The Hartree–Fock weight in cyclic H₅⁻, from energy moments

H₅⁻ is a regular 5-gon in the yz plane with a vertex on the z axis. It has H–H = 1.14 Å. Ĥ is the Coulomb Hamiltonian of 6 electrons in 5 orbitals: 1a₁² 2a₁² 1b₂² of Hartree–Fock (RHF) in aug-cc-pVDZ, and the 2 virtual combinations closest to the STO-3G space. Its rounded integrals define a finite-basis problem, not the continuum one. Energies are in mEh, with totals counted from E(RHF) = −2.658 Eh. The Fock levels are 1a₁ −424, 2a₁ −109, 1b₂ −109, 3a₁ 783 and 2b₂ 783. Percentages are uncertified weights of vectors in excitations i → a of the RHF determinant (only the largest are listed).

ψ is the lowest of 28 ¹A₁ states (in C₂v), with energy E₀. Bound w = |⟨Φ|ψ⟩|², for the RHF determinant Φ, from its Lanczos coefficients a_k (diagonal) and b_k, which encode its energy moments, and a sharp floor under the second level. Bounds are rounded outwards. Widths are taken from the printed bounds; other table entries, intermediate steps and diagnostics use unrounded values.

As exceptions, (V/D)², the share of the variance and the share of the slack come from the printed numbers.

The second ¹A₁ level (44% 1b₂ → 2b₂), rounded down, is β = 521. A verified Cholesky factorization of Ĥ − β plus a rank-one term proves that only ψ lies below it (this step needs the whole matrix, and is not timed below). So w is Φ's whole weight below 521. These are the heaviest excitations in ψ, each with the norm V and mean energy D of its part of ĤΦ, and the first-order weight (V/D)² (all uncertified):
excitation | coupling V | energy D | (V/D)² | weight in ψ
2a₁ 1b₂ → 3a₁ 2b₂ | 99 | 1304 | 0.0058 | 0.0050
1a₁ 1b₂ → 3a₁ 2b₂ | 71 | 1535 | 0.0021 | 0.0039
1b₂² → 2b₂² | 79 | 1278 | 0.0038 | 0.0032
1b₂² → 3a₁² | 79 | 1278 | 0.0038 | 0.0032
2a₁² → 3a₁² | 79 | 1278 | 0.0038 | 0.0032

Their V² make up 63% of the variance, b₁² = 230.39². With a₁ = 0, Cantelli's inequality gives w ≥ 521²/(521² + 230.39²) ≈ 0.836. Next, a₂ = 1375.90, so the Ritz values are 687.95 ∓ √(687.95² + 230.39²) = −37.55 and 1413.45. As E₀ is below the first, averaging (Ĥ − 1413.45)² in Φ gives w ≤ (230.39² + 1413.45²)/1451.00² ≈ 0.975 (Gauss). For the other side, the pivots of the Lanczos matrix minus β start from d₁ = −521, with d₂ = 1375.90 − 521 + 230.39²/521 = 956.8. Closing the chain with a* = β + b₂²/d₂ = 521 + 342.67²/956.8 = 643.7 makes β an eigenvalue, with the levels −42.6, 521 and 1541.2 (Gauss–Radau) and the lowest eigenvector (1, −0.1847, 0.0922). No spectrum with these moments has less weight below β (Chebyshev–Markov–Stieltjes), so w ≥ 1/(1 + 0.1847² + 0.0922²) ≈ 0.959.

Repeating this for 4 steps (0.2 ms to find a_k and b_k), the lowest levels also enclose E₀ (Lehmann, Ritz). The last column uses the uncertified w = 0.97169:
k | a_k | b_k | d_k | a* | E₀ ≥ | E₀ ≤ | w ≥ | w ≤ | width/(1 − w)
1 | 0 | 230 | −521 | 419 | −101.9 | 0 | 0.836 | 1 | 5.8
2 | 1376 | 343 | 957 | 644 | −42.6 | −37.5 | 0.959 | 0.975 | 0.57
3 | 2397 | 455 | 1753 | 639 | −39.04 | −38.84 | 0.97107 | 0.97183 | 0.027
4 | 2241 | 307 | 1602 | 580 | −38.8987 | −38.8947 | 0.971673 | 0.971692 | 0.00067

At k = 3, 82% of the slack is in the lower bound, whose spectrum puts 0.0016 at 521. The true second level has no weight, and the heaviest excited levels have 0.00083 at 1183 (50% 2a₁ 1b₂ → 3a₁ 2b₂), 0.025 at 1287 (27% 2a₁ 1b₂ → 3a₁ 2b₂) and 0.0013 at 1823 (23% 1a₁ 2a₁ 1b₂ → 3a₁² 2b₂), uncertified. Lowering β to 241 or 73 would leave w ≥ 0.9696 or 0.961. Knowing E₀ = −38.90 would give Eckart's w ≥ 521/559.90 ≈ 0.930, and Gordon's w ≤ 1/(1 + (38.90/230.39)²) ≈ 0.973, and then [0.9700, 0.9718] at k = 2, [0.971622, 0.971689] at k = 3 and [0.9716863, 0.9716878] at k = 4.

Varying H–H, with new orbitals each time:
H–H | b₁ | a₂ | b₂ | β | w ≥ (Cantelli) | w at k = 2 | w later | heaviest excitation
1.00 Å | 235 | 1694 | 369 | 665 | 0.889 | [0.9736, 0.9819] | [0.98010, 0.98055] at k = 3 | 0.41% 2a₁ 1b₂ → 3a₁ 2b₂
1.14 Å | 230 | 1376 | 343 | 521 | 0.836 | [0.959, 0.975] | [0.97107, 0.97183] at k = 3 | 0.50% 2a₁ 1b₂ → 3a₁ 2b₂
1.30 Å | 227 | 1107 | 322 | 394 | 0.751 | [0.933, 0.963] | [0.9571, 0.9586] at k = 3 | 0.67% 1a₁ 1b₂ → 3a₁ 2b₂
1.50 Å | 224 | 864 | 306 | 272 | 0.596 | [0.880, 0.944] | [0.9323, 0.9356] at k = 3 | 1.2% 1a₁ 1b₂ → 3a₁ 2b₂
1.80 Å | 223 | 621 | 293 | 136 | 0.271 | [0.723, 0.907] | [0.88390, 0.88408] at k = 4 | 2.5% 1a₁ 1b₂ → 3a₁ 2b₂

So w falls at each step from 1.00 Å to 1.80 Å.